Boundary terms in a cluster bound for the ionic Hubbard model on the dice lattice at n = 1

Spin-½ electrons move on an infinite two-dimensional lattice with sites A, B and C in each cell. Each cell's bonds, with the far end's cell offset in brackets, are A–B, B–A(1,0), C–A(1,0), B–A(0,1), C–A(0,1), C–A(1,1). Coordination numbers are 6 for A, and 3 for B and C.

  H = −Σ_bonds t T_ij + Σ_sites [(U/2) q_i² + ε q_i],

with T_ij = Σ_σ (c†_iσ c_jσ + h.c.) and q_i = n_i − 1. Here t = 1 and U = 3; ε = 3 on A; ε = −3 on B and C. There is n = 1 electron per site, and e is the ground-state energy per site.

Take the cluster B00 C00 A01 B01 A10, with sites numbered 1 to 5 in that order. Sites are named by position, so B10 is site B of cell (1,0). Which equalities between the means of equivalent operators raise its lower bound on e most, starting from equal weights?

Bounds are rounded outwards (lower ones down, upper ones up). Gaps and percentages come from the printed numbers.

Averaging a ground state over the lattice's symmetries keeps its energy and gives equivalent terms equal means. The equivalent sites are B ~ C. So if a cluster operator h has the same total coefficient, for each type of term, as one cell of H − μ Σ q_i, then 3e = ⟨h⟩, which is at least the lowest level λ of h over all sectors of particle number and Sᶻ. Each bound has its own best μ, and a cluster's means refer to a mixture of the lowest states of h with the right density. The cluster has the bonds 13 15 23 25 34. Equal weights give
  h = −1.2(T_13 + T_15 + T_23 + T_25 + T_34) + 0.75(q_3² + q_5²) + (q_1² + q_2² + q_4²) + 1.5(q_3 + q_5) − 2(q_1 + q_2 + q_4) − μ[0.5(q_3 + q_5) + (2/3)(q_1 + q_2 + q_4)],
and e ≥ −2.2962 at μ ≈ −2.28. The largest sector has 100 states. Some of the means that should agree are (uncertified)
  q_3² 0.630, q_5² 0.704;
  q_3 −0.557, q_5 −0.667;
  q_1² 0.335, q_2² 0.335, q_4² 0.541;
  q_1 0.215, q_2 0.215, q_4 0.488;
  T_13 0.761, T_15 0.938, T_23 0.761, T_25 0.938, T_34 1.126.

Upper bounds come from trial states. Uncorrelated sites, filled at random so as to minimize just the on-site terms, have energy −1. A Hartree–Fock state (local spins up to 0.27, a net spin of 0.17 per site) gives e ≤ −1.7148. Separate strips holding 5/6 of the bonds, in matrix-product states of bond dimension 50, give e ≤ −1.6265. A gap is the distance from a lower bound to −1.7148, relative to the energy −1 + 1.7148 = 0.7148 gained over the uncorrelated sites.

If operators F and G are equivalent in the lattice, a multiple of F − G may be added to h, and the best one forces ⟨F⟩ = ⟨G⟩. We write S_i for the spin at i, X_ij = Σ_σ (c†_iσ c_jσ + h.c.)(n_i,−σ − ½), Y_ij = Σ_σ (c†_iσ c_jσ + h.c.)(n_i,−σ − n_j,−σ)² and R_kij = c†_k↑ c†_k↓ (c_i↓ c_j↑ + c_j↓ c_i↑) + h.c. For the five types of operator whose means disagree most, among simple ones on up to three orbitals, imposing just the most violated relation gives
  T_12 − T_24, with mean 0.494: e ≥ −2.2867;
  Y_34 − Y_23, with mean 0.419: e ≥ −2.2795;
  q_5² T_12 − q_3² T_24, with mean 0.367: e ≥ −2.2856;
  T_34 − T_23, with mean 0.365: e ≥ −2.2827;
  q_4 T_23 − q_1 T_23, with mean 0.328: e ≥ −2.2851.
Each step below makes such trials and keeps the best, reoptimizing all coefficients. An arrow is a translation, and ~ another symmetry.
step | F | G | their sites | ⟨F⟩, ⟨G⟩ before | both after | lower bound | its rise as a share of the starting gap
1 | Y_34 | Y_23 | A01 B01 ~ C00 A01 | 0.931, 0.512 | 0.716 | −2.2795 | 2.9%
2 | q_4 T_23 | q_2 T_13 | B01 C00 A01 ~ C00 B00 A01 | 0.386, 0.048 | 0.218 | −2.2703 | 1.6%
3 | q_3 | q_5 | A01 → A10 | −0.587, −0.690 | −0.636 | −2.2646 | 1.0%
4 | q_3² T_15 | q_5² T_13 | A01 B00 A10 ~ A10 B00 A01 | 0.770, 0.580 | 0.646 | −2.2614 | 0.6%
5 | T_25 | T_23 | C00 A10 ~ C00 A01 | 1.080, 0.767 | 0.847 | −2.2367 | 4.2%
6 | Y_15 | Y_23 | B00 A10 ~ C00 A01 | 0.755, 0.599 | 0.650 | −2.2321 | 0.8%
7 | T_15 | T_13 | B00 A10 ~ B00 A01 | 0.891, 0.796 | 0.858 | −2.2259 | 1.1%
8 | X_12 | X_24 | B00 C00 ~ C00 B01 | 0.161, 0.078 | 0.132 | −2.2238 | 0.4%
9 | T_24 | T_12 | C00 B01 ~ B00 C00 | 0.274, 0.113 | 0.142 | −2.2174 | 1.1%
10 | X_21 | X_42 | C00 B00 ~ B01 C00 | 0.143, 0.093 | 0.117 | −2.2139 | 0.6%
11 | X_25 | X_13 | C00 A10 ~ B00 A01 | 0.205, 0.143 | 0.170 | −2.2125 | 0.2%
12 | q_1² | q_4² | B00 → B01 | 0.424, 0.373 | 0.394 | −2.2112 | 0.2%
13 | q_2² T_13 | q_4² T_23 | C00 B00 A01 ~ B01 C00 A01 | 0.305, 0.265 | 0.284 | −2.2080 | 0.6%
14 | R_324 | R_512 | A01 C00 B01 ~ A10 B00 C00 | 0.181, 0.136 | 0.166 | −2.2072 | 0.1%
15 | S_3·S_4 | S_2·S_5 | A01 B01 ~ C00 A10 | −0.079, −0.113 | −0.086 | −2.2028 | 0.8%

At step 5 the largest mismatch, 0.365 between T_12 and T_24, would have gained 0.0036, against 0.0247 for the one kept. Steps 1, 2, 4, 6, 8, 9, 10, 11, 13, 14 and 15 bring in operators that h did not contain. Rounded to three decimals, the final certificate, at μ = −2.11, adds to h
  0.047(Y_34 − Y_23) + 0.548(q_4 T_23 − q_2 T_13) + 1.604(q_3 − q_5) + 0.031(q_3² T_15 − q_5² T_13) + 0.301(T_25 − T_23) + 0.079(Y_15 − Y_23) + 0.52(T_15 − T_13) + 0.456(X_12 − X_24) + 0.378(T_24 − T_12) + 0.637(X_21 − X_42) + 0.181(X_25 − X_13) + 0.137(q_1² − q_4²) + 0.585(q_2² T_13 − q_4² T_23) + 0.022(R_324 − R_512) + 0.845(S_3·S_4 − S_2·S_5).
With 0, 1, 2, … electrons the lowest levels are about 1.17, −2.59, −5.49, −6.45, −6.608, −6.608, −6.608, −5.66, −3.72, 1.64, 7.83. The proved minimum gives e ≥ −6.6085/3 ≥ −2.2029. A separate certificate, not shown, has less rounded coefficients, and its own minimum over all particle numbers gives −2.2028.

Optimizing the weights of H's terms imposes 10 relations and gives −2.2197. Whole families, with P_ij = c†_i↑ c†_i↓ c_j↓ c_j↑ + h.c. and S_ij = ½ c†_i σ c_j + h.c. (σ being the Pauli matrices), add to that:
family | more relations | lower bound | share of that gap closed
+ X_ij | 13 | −2.2113 | 1.7%
+ Y_ij | 5 | −2.2131 | 1.3%
+ q_k S_i·S_j | 13 | −2.2133 | 1.3%
+ q_k² S_i·S_j | 13 | −2.2136 | 1.2%
+ q_k² T_ij | 13 | −2.2142 | 1.1%
+ q_i q_j² | 13 | −2.2152 | 0.9%
+ S_k·S_ij | 13 | −2.2153 | 0.9%
+ S_i·S_j | 5 | −2.2170 | 0.5%
+ P_ij | 5 | −2.2172 | 0.5%
+ q_i² q_j² | 5 | −2.2173 | 0.5%
+ R_kij | 13 | −2.2174 | 0.5%
+ q_k T_ij | 13 | −2.2175 | 0.4%
+ q_i q_j | 5 | −2.2193 | 0.1%
+ the families on up to two orbitals together | 52 | −2.1922 | 5.4%
+ the families on up to three orbitals together | 133 | −2.1862 | 6.6%
The first eight families' largest mismatches at the optimized weights are X_12 0.157 against X_24 0.087; Y_24 0.018 against Y_12 −0.044; q_3 S_2·S_4 −0.020 against q_3 S_1·S_2 −0.033; q_3² S_1·S_2 0.032 against q_3² S_2·S_4 0.018; q_4² T_12 0.109 against q_1² T_24 0.052; q_3 q_4² −0.274 against q_5 q_1² −0.299; S_1·S_24 −0.011 against S_4·S_12 −0.061; S_3·S_4 −0.083 against S_1·S_5 −0.103.
The families q_k q_i q_j and T_ij, with four relations in all, gain next to nothing alone and have no row. The last row took 7 s from a warm start, and the 15 chosen relations reach 85% of its gain over their starting point.

The gap 0.4714 of the best bound splits among the terms of H by the difference of their uncertified means:
term | coefficient per site | mean in the bound | in the best trial state | part of the gap
q_i² on A | 0.5 | 0.6747 | 0.7492 | 0.037
q_i on A | 1 | −0.6256 | −0.7086 | −0.083
q_i² on B and C | 1 | 0.4174 | 0.4219 | 0.005
q_i on B and C | −2 | 0.3128 | 0.3543 | −0.083
T_ij | −2 | 0.8448 | 0.5471 | 0.595

Result: −2.1862 ≤ e ≤ −1.7148, a gap of 66%. The lower bound comes from adding the families on up to three orbitals together, by a separate certificate that is not shown.